Weighted clusters for the spin-1/2 Heisenberg model in a field on the bilayer kagome lattice, J = (1, 1), h = 2.5

Spins 1/2 sit on the infinite bilayer kagome lattice. Its 2D cell has six sites (A1 to A6), and A2(0,1) is A2 shifted by (0,1) cells. Each cell's 15 bonds form two symmetry classes:
class 1, J₁ = 1: A1–A2, A1–A2(0,1), A1–A3, A1–A3(−1,1), A2–A3, A2–A3(−1,0), A4–A5, A4–A5(−1,1), A4–A6, A4–A6(0,1), A5–A6, A5–A6(1,0) (in a layer, making separate nets)
class 2, J₂ = 1: A1–A4, A2–A6, A3–A5 (rungs, making dimers)
H = Σ J Sᵢ·Sⱼ − h Σ Sᶻᵢ counts each bond once, with h = 2.5 and ħ = 1. Bound the ground-state energy per site, e.

Bounds are rounded outwards (lower ones down, upper ones up), and a tiny safety margin can shift even round values. Unless stated otherwise, gaps and percentages come from the printed numbers.

Let c₁, c₂ be the means of ⟨S·S⟩ over each class and m that of ⟨Sᶻ⟩ over the sites. Then e = 2c₁ + 0.5 c₂ − 2.5 m. Let each bond take the field 0.5 |J| from each end. One bond splits by its total Sᶻ, with levels −0.75, 0.25, −0.25, 0.75. Term by term, e ≥ −(5/2) × 0.75 = −1.8750.

Any state bounds e from above. These repeat a unit along the given cell vectors, perhaps with commuting or disjoint gates on top, so that interval arithmetic can evaluate them on the infinite lattice.
optimized unit | repeated by | e ≤
six unentangled spins | (1,0) (0,1) | −0.7656
six spins with 15 commuting gates exp(−iθSᶻSᶻ), one a bond, in local axes | (1,0) (0,1) | −0.8172
one 12-site cluster | (1,0) (1,−2) | −0.8213
two 12-site clusters joined by eight 3-site gates | (2,−2) (1,1) | −0.8359

For Anderson's cluster bound, spread one cell's total couplings, 12 for c₁, 3 for c₂ and −15 for m, over the matching terms in a cluster, to make an operator W. Averaged over its symmetry copies, ⟨W⟩ = 6e in the ground state, so e ≥ λ/6 for its lowest eigenvalue λ. The weights can be tuned, and other terms added with weights that cancel over equivalent places, since neither changes that average. These are six of 43 clusters tried with tuned weights, each the best trade-off of bound and simplicity in its size range, except V, picked as a weaker contrast:
I, a class-1 triangle with two of its nine neighbours: A1, A2, A3, A4, A5
II, a square with three of its ten neighbours: A1, A2, A6, A4, A3, A5, A3(−1,1)
III, A1 with its five neighbours and three further sites: A1, A2, A3, A2(0,1), A3(−1,1), A4, A5(−1,1), A6(0,1), A5
IV, a class-1 triangle with its nine neighbours: A1, A2, A3, A4, A5, A6, A1(0,−1), A2(1,0), A2(0,1), A3(−1,0), A1(1,−1), A3(−1,1)
V, a class-1 hexagon with six of its twelve neighbours: A1, A3, A2(1,0), A1(1,0), A3(0,1), A2(0,1), A4, A5, A4(1,0), A5(0,1), A6(1,0), A6(0,1)
VI, a square with its ten neighbours: A1, A2, A6, A4, A3, A5, A3(−1,0), A5(−1,0), A3(−1,1), A5(−1,1), A1(0,−1), A2(0,1), A4(0,−1), A6(0,1)

The table has certified lower bounds on e, with the number of free weights in brackets. The gap is from a row's best bound to the best trial state's energy, relative to that energy's magnitude, 0.8359.
cluster | sites | bonds by class | equal weights | tuned weights | added pair terms | added three-site terms | gap | seconds
I | 5 | 4+2 | −1.0729 | −0.9943 (4) | −0.9851 (10) | −0.9588 (23) | 15% | 0.1
II | 7 | 7+3 | −1.0885 | −0.9517 (14) | −0.9464 (42) | −0.9390 (129) | 12% | 1
III | 9 | 10+4 | −1.0415 | −0.9285 (20) | −0.9193 (78) | not run | 10% | 0.7
IV | 12 | 15+3 | −1.0881 | −0.9096 (5) | −0.9006 (13) | −0.8905 (52) | 6.5% | 13
V | 12 | 12+6 | −1.1664 | none free | none free | none free | 40% | 0.7
VI | 14 | 18+7 | −0.9654 | −0.8999 (10) | −0.8951 (40) | not run | 7.1% | 14
On IV, tuned weights close 71% of the gap from −1.0881, added pair terms 3.6% and added three-site terms 4.0%. The 9 sites of III beat the 12 of V by 0.2471.

Number the sites of VI from 1 to 14. Each row's terms share its weight evenly.
for | terms | equal weight | mean in a ground state of that W | tuned weight
c₁ | 1–2, 3–4 | 4/3 | −0.359 | 2.42
c₁ | 1–5, 2–5, 3–6, 4–6 | 8/3 | −0.076 | 3.49
c₁ | 1–9, 2–7, 3–8, 4–10 | 8/3 | −0.143 | 2.45
c₁ | 1–12, 2–11, 3–13, 4–14 | 8/3 | −0.143 | 2.45
c₁ | 7–11, 8–13, 9–12, 10–14 | 8/3 | −0.250 | 1.19
c₂ | 1–4, 2–3 | 6/7 | −0.328 | 1.85
c₂ | 5–6 | 3/7 | 0.178 | 0.49
c₂ | 7–8, 9–10 | 6/7 | −0.151 | 0.33
c₂ | 11–13, 12–14 | 6/7 | −0.151 | 0.33
m | 1, 2, 3, 4 | −30/7 | 0.057 | −8.78
m | 5, 6 | −15/7 | 0.447 | −1.99
m | 7, 8, 9, 10 | −30/7 | 0.235 | −2.11
m | 11, 12, 13, 14 | −30/7 | 0.235 | −2.12
Equal weights let m be 0.057 on site 1 but 0.447 on the equivalent site 5. Tuning gives these two terms the weights −2.2 and −1.0, and both means become 0.222 in a mixture of the tuned W's lowest states. For total Sᶻ = 2, 3, 4, 5, 6, W's lowest levels are −5.3490, −5.4004, −5.4017, −5.3530, −4.8948, and no other sector goes below the least of them. With these rounded weights, interval Cholesky factorization proves W ≥ −5.4018, so e ≥ −0.9003. The table's −0.8999 comes from a separate certificate, with the weights tuned to seven decimals.

That optimum still tells apart operators that the lattice makes equivalent. Added terms equalize the sets (a), (b) and (c) in turn, each the best of up to four tried, using six of the 30 further free weights.
set | added terms | mean just before its turn | weight
(a) | Sᶻ₁Sᶻ₃, Sᶻ₂Sᶻ₄ | 0.080 | 0.1
(a) | Sᶻ₁Sᶻ₆, Sᶻ₂Sᶻ₆, Sᶻ₃Sᶻ₅, Sᶻ₄Sᶻ₅ | 0.062 | −0.6
(a) | Sᶻ₁Sᶻ₁₀, Sᶻ₂Sᶻ₈, Sᶻ₃Sᶻ₇, Sᶻ₄Sᶻ₉ | 0.079 | 0.31
(a) | Sᶻ₁Sᶻ₁₄, Sᶻ₂Sᶻ₁₃, Sᶻ₃Sᶻ₁₁, Sᶻ₄Sᶻ₁₂ | 0.079 | 0.39
(a) | Sᶻ₇Sᶻ₁₃, Sᶻ₉Sᶻ₁₄, Sᶻ₈Sᶻ₁₁, Sᶻ₁₀Sᶻ₁₂ | 0.045 | −0.2
(b) | SˣSˣ + SʸSʸ on 1–11, 2–12, 3–14, 4–13 | 0.038 | −0.39
(b) | SˣSˣ + SʸSʸ on 5–7, 5–9, 6–8, 6–10 | 0.062 | 0.39
(c) | SˣSˣ + SʸSʸ on 1–13, 2–14, 3–12, 4–11 | −0.029 | −0.27
(c) | SˣSˣ + SʸSʸ on 5–8, 5–10, 6–7, 6–9 | −0.010 | 0.27
The 13 earlier weights are now 2.29, 3.53, 2.45, 2.37, 1.36, 1.94, 0.43, 0.28, 0.35, −8.67, −1.93, −2.18, −2.22. With this rounding, W ≥ −5.3877, so e ≥ −0.8980, a gain of 0.0023. With unrounded weights, the three steps bring 65%, 15% and 20% of the gain. The table's −0.8951 comes from a separate certificate, with all 40 free weights tuned to seven decimals.

The best lower bound is the table's entry for IV with added three-site terms, whose certificate isn't printed. So −0.8905 ≤ e ≤ −0.8359, which is 0.0703 to 0.1249 below the unentangled state's −0.7656.
uncertified mean | optimum of cluster IV | best trial state | difference × coefficient in e
c₁ | −0.1215 | −0.0557 | 0.1316
c₂ | −0.1827 | −0.1568 | 0.0130
m | 0.2224 | 0.2585 | −0.0903
The last column adds up to 0.0543, which differs from cluster IV's gap of 0.0546 owing to rounding.

Retuning cluster IV, without added terms, at other values of h gives these bounds, beside its uncertified means:
h | e ≥ | c₁ | c₂ | m
1 | −0.6773 | −0.19 | −0.42 | 0.08
1.5 | −0.7306 | −0.18 | −0.31 | 0.14
2 | −0.8118 | −0.17 | −0.26 | 0.17
3 | −1.0288 | −0.09 | −0.17 | 0.26
3.5 | −1.1917 | 0.05 | −0.02 | 0.36
4.5 | −1.6251 | 0.25 | 0.25 | 0.50
Used as a trial state at another h, the original ground state has energy e + (−m)(h − 2.5), which can't be below that row's bound. Since e ≤ −0.8359, h = 3.5 gives m ≤ (−1.1917 + 0.8359)/(−1) ≤ 0.356 and h = 1 gives m ≥ (−0.6773 + 0.8359)/1.5 ≥ 0.105.